Finite-size gap criteria for a qutrit chain with a matrix-product ground state

On an infinite chain with the states |0⟩, |1⟩, |2⟩, Ω has amplitudes ⋯A(s₁)A(s₂)⋯, where
A(0) = [[1,1], [0,0]]
A(1) = [[1,1], [−1,−1]]
A(2) = [[0,1], [1,−1]]
In H = Σhᵢ, each h projects 2 adjacent sites on the kernel of their density matrix in Ω. Bound the bulk gap Δ.

All bounds are rounded outwards (lower ones down, upper ones up). The percentage width comes from the printed bounds, as does the percentage after “at least”, which is rounded down.

The entries of A(s₁)A(s₂) give the 2-site states that occur in Ω:
(1,1): |00⟩ + |02⟩ + |10⟩ + |12⟩ − |21⟩ + |22⟩
(1,2): |00⟩ + |10⟩ − |21⟩ − |22⟩
(2,1): −|10⟩ − |12⟩ + |20⟩ + 2|21⟩ − |22⟩
(2,2): −|10⟩ + |20⟩ + 2|21⟩ + 2|22⟩
They span 4 of 9 dimensions. Products of length 2 span all 2×2 matrices and 3 sites have exactly 4 zero-energy states. So on any longer stretch those differ only by their end indices, and Ω is the infinite chain's only one. The range of h is the orthogonal complement, spanned by these orthogonal vectors (squared norms in brackets):
φ₁ = |01⟩ (1)
φ₂ = |11⟩ (1)
φ₃ = |00⟩ − |10⟩ − |20⟩ (3); φ₄ = |10⟩ − |20⟩ + |21⟩ (3); φ₅ = 3|02⟩ + |10⟩ − 9|12⟩ − |20⟩ − 2|21⟩ + 3|22⟩ (105)

H² is H plus anticommutators, and only those of overlapping terms can be negative. Projectors obey {h₁,h₂} ≥ −c(h₁ + h₂), where c² is the largest eigenvalue x < 1 of h₁h₂. Its distinct blocks with such an x above 0:
On the 25 states connected to |000⟩ h₁ and h₂ have ranks 13 and 13; x = 0.864
So c ≤ 0.93: H² ≥ (1 − 2c)H has coefficient −0.86 and fails.

Finite-size criteria. Let εₘ be the least nonzero level of m consecutive terms. Here ε₅ ≥ 0.0663, so for weights wⱼ the translates of (Σwⱼhⱼ)² sum to at least ε₅(Σwⱼ)²H/5, by Cauchy–Schwarz. That sum counts the products of terms n apart with weight qₙ = Σwⱼwⱼ₊ₙ. Compared with q₁H², it lacks only products of commuting terms, which are ≥ 0, and h² = h bounds its excess.
Knabe's flat weights: w = (1, 1, 1, 1, 1), q = (5, 4, 3, 2, 1), so 4H² + H ≥ (5²/5)·0.0663H, which is empty unless ε₅ > 1/5.
Gosset and Mozgunov's j(m + 1 − j): w = (5, 8, 9, 8, 5), q = (259, 224, 154, 80, 25), so 224H² + 35H ≥ (35²/5)·0.0663H, which is empty unless ε₅ > 1/7.

The transfer map E(X) = ΣA(s)XA(s)ᵀ is [[2,2,2,3], [−1,−1,0,−2], [−1,0,−1,−2], [2,0,0,2]] on X₁₁,X₁₂,X₂₁,X₂₂. From (x + 1)(x − 3)(x² − 2) = 0 its top eigenvalue is λ = 3, with left eigenvector L = [[2,1], [1,2]] and right R = [[4,−5], [−5,8]]. The next in modulus is 1.414, so the correlation length is 1.33.

Upper bound. Superpose, with phases zˣ = e^(ikx), the states in which site x has B in place of A, where B(0) = 0, B(1) = e₂₁ + e₂₂, B(2) = e₁₁ − 4e₂₁ in matrix units eᵢⱼ. A term of H feels only the copies with B under it, and each φ contributes:
φ | N = ⟨φ|BA + zAB⟩ | tr(N†LNR)/‖φ‖²
φ₁ | ze₁₁ + ze₁₂ | 4
φ₂ | ze₁₁ + ze₁₂ − ze₂₁ − ze₂₂ | 4
φ₃ | −e₁₁ − e₁₂ + 3e₂₁ + 3e₂₂ | 28/3
φ₄ | ze₁₁ + ze₁₂ + (1−z)e₂₁ + (1−z)e₂₂ | 8/3 − (4/3) cos k
φ₅ | (−3+4z)e₁₁ − 2ze₁₂ + (4−10z)e₂₁ + (1+2z)e₂₂ | 146/15 − (412/105) cos k
The sum 446/15 − (184/35) cos k, over λ²tr(LR) = 126, is the energy per site: 1837/6615 at k = π. Less their component −55/42 along Ω, copies 0,1,2,3 sites apart overlap by 0.857, −827/1764, 0.259, −703/5292, and the Fourier sum of all overlaps is the squared norm per site, 2503/882. So Δ ≤ 0.0979. The single mode Σₓe^(ikx)(Oₓ − ⟨O⟩)Ω with O = |2⟩⟨1| and k = π gives 193/750. Optimizing B on 1, 2, 3, 4, 5 sites (8, 24, 72, 216, 648 parameters, 2 s) gives Δ ≤ 0.0876, 0.0830, 0.0822, 0.0820, 0.0819 at k = π.

The lower bounds from each length follow, but no length makes a finite-size criterion positive. A semidefinite program also finds a γ for which H² − γH splits into positive m-term pieces and positive distant products, so Δ ≥ γ.
m | largest matrix | εₘ ≥ | unknowns in the program | γ | seconds
2 | 25 | 0.0704 | 8 | fails (≈ −0.15) | 0.02
3 | 79 | 0.0703 | 233 | 0.0598 | 0.1
4 | 241 | 0.0665 | 2852 | 0.0738 | 7
5 | 727 | 0.0663 | – | not run | 0.4

So 0.0738 ≤ Δ ≤ 0.0819, a width of 9.9% of the upper bound. The level ε₅ ≤ 0.0664, with 36, 42, 13, 8, 1% of its energy on successive terms, lies at least 10% below Δ: the ends put it inside the bulk gap.

Multiplying A(0) by t and rebuilding h gives these brackets, from γ on 3 terms and B on 4 sites:
t | correlation length | Δ
1/3 | 1.36 | 0 to 0.00859
1/2 | 1.36 | 0.00291 to 0.0223
1 | 1.33 | 0.0598 to 0.0820
2 | 1.30 | 0.0586 to 0.0784
3 | 0.719 | 0.0973 to 0.156